Lowest level of a polyomino of 15 squares with free and attractive walls

· · · A ·
· B C D E
F G H I ·
J K L M ·
· N O · ·

In the union of these 15 unit squares, a particle has the energy ∫|∇ψ|² + ∮αψ², so that ∂ψ/∂n + αψ = 0 on the boundary. Here α = −2 along the right of O, the bottom of M and the right of A; and α = 0 (free, or Neumann) on every other wall. Bound the lowest eigenvalue λ, in the continuum. Then bound the probabilities of some well-occupied squares.

Bounds, including those on probabilities, are rounded outwards (lower ones down, upper ones up). Gaps and the probabilities' ranges come from the printed bounds.

A constant ψ gives λ ≤ (−2×3)/15 = −2/5. Along a straight run of squares, the energy per unit probability is at least the lowest level of an interval with the same length and end coefficients.

direction | runs | length | α at the ends | level ≥
along x | A | 1 | −2, 0 | −4.266
along x | BCDE, FGHI, JKLM | 4 | 0, 0 | 0
along x | NO | 2 | −2, 0 | −4.006
along y | ADIM | 4 | −2, 0 | −4.001
along y | BGKN, CHLO | 4 | 0, 0 | 0
along y | E | 1 | 0, 0 | 0
along y | FJ | 2 | 0, 0 | 0

No square's two runs are cheaper than A's, so slicing gives λ ≥ −8.267.

From above, try a piecewise bilinear ψ with these corner values:

 ·  ·  ·  0  0  ·
 ·  0  0  0  0  0
 0  0  0  0  0  0
 0  0  1  2  2  ·
 0  0  2 11 19  ·
 ·  1  2 19  ·  ·

Summed over A to O, ∫|∇ψ|² = (0 + 0 + 0 + 0 + 0 + 0 + 4 + 16 + 24 + 0 + 16 + 364 + 1174 + 16 + 1174)/6 = 1394/3 and ∫ψ² = (0 + 0 + 0 + 0 + 0 + 0 + 4 + 28 + 48 + 0 + 28 + 742 + 3172 + 64 + 3172)/36 = 3629/18. The integral of ψ² is 1382/3 where α = −2. So λ ≤ −8220/3629 ≤ −2.265.

Hersch's method gives each shared edge its own number p, and adds p∫ψ² over that edge to the energy on one side and −p∫ψ² on the other, which changes nothing in total. Each square then separates into intervals with these Robin coefficients at their ends (α at walls), and λ is at least the lowest square's level. The table gives each interval's two coefficients and its ground state, with rounded constants and coordinates measured within the square, and adds up the exact levels, each rounded down.

square | x ends: ground state | y ends: ground state | level ≥
A | (0, −2): cosh(2.07x) | (1.93, 0): cos(1.07(1−y)) | −4.266 + 1.136 = −3.130
B | (0, −0.79): cosh(1.02x) | (−1.29, 0): cosh(1.44(1−y)) | −1.049 − 2.082 = −3.131
C | (0.79, −0.98): cosh(1.01x + 1.0) | (−1.3, 0): cosh(1.45(1−y)) | −1.026 − 2.106 = −3.132
D | (0.98, 1.67): cos(1.45x − 0.59) | (−1.79, −1.93): cosh(2.29y − 1.1) | 2.102 − 5.231 = −3.129
E | (−1.67, 0): cosh(1.77(1−x)) | (0, 0): 1 | −3.133
F | (0, −1.29): cosh(1.44x) | (−0.79, 0): cosh(1.02(1−y)) | −2.082 − 1.049 = −3.131
G | (1.29, −1.27): sinh(1.27x + 2.4) | (−1.23, 1.29): sinh(1.22(1−y) + 1.8) | −1.609 − 1.500 = −3.109
H | (1.27, −0.56): sinh(0.0312x + 0.025) | (−1.75, 1.3): cosh(1.77(1−y) + 0.94) | −0.001 − 3.118 = −3.119
I | (0.56, 0): cos(0.685(1−x)) | (−1.89, 1.79): cosh(1.89(1−y) + 1.8) | 0.469 − 3.582 = −3.113
J | (0, −1.85): cosh(1.93x) | (0, 0.79): cos(0.787y) | −3.724 + 0.619 = −3.105
K | (1.85, −1.71): sinh(1.71x + 1.6) | (−0.67, 1.23): sinh(0.472(1−y) + 0.40) | −2.909 − 0.224 = −3.133
L | (1.71, −1.27): sinh(1.24x + 0.91) | (−1.29, 1.75): sinh(1.26(1−y) + 0.90) | −1.528 − 1.578 = −3.106
M | (1.27, 0): cos(0.936(1−x)) | (−2, 1.89): cosh(2.00(1−y) + 1.8) | 0.875 − 4.009 = −3.134
N | (0, −1.83): cosh(1.91x) | (0, 0.67): cos(0.737y) | −3.655 + 0.543 = −3.112
O | (1.83, −2): cosh(2.00x + 1.5) | (0, 1.29): cos(0.941y) | −4.014 + 0.884 = −3.130

Hence λ ≥ −3.134, set by M. Subdividing tightens this. Each row below uses the optimal p on its grid for the lower bound, and Rayleigh–Ritz with piecewise biquadratic functions for the upper one. Graded parts grow as 1:3:5:… from both ends.

parts per side | numbers p | functions | lower | upper | gap/(−upper) | time
1 | 20 | 81 | −3.129 | −3.054 | 2.5% | 6 ms
2 equal | 100 | 281 | −3.120 | −3.108 | 0.39% | 10 ms
4 graded | 440 | 1041 | −3.1156 | −3.1128 | 0.090% | 40 ms
8 graded | 1840 | 4001 | −3.11431 | −3.11377 | 0.017% | 0.1 s
16 graded | 7520 | 15681 | −3.11397 | −3.11383 | 0.0045% | 0.7 s

Add a potential ±v where the ground state has probability P. As a trial state it gives λ(±v) ≤ λ ± vP, so with λ ≤ −3.11383, Hersch's lower bounds on λ(+v) and λ(−v) confine P.

place | v | λ(+v) ≥ | λ(−v) ≥ | proved range of P | best trial state
O | 0.02 | −3.10503 | −3.12325 | 44.0% to 47.1% | 45.6%
M | 0.02 | −3.10513 | −3.12315 | 43.5% to 46.6% | 45.1%
L | 0.2 | −3.10085 | −3.12761 | 6.4% to 6.9% | 6.7%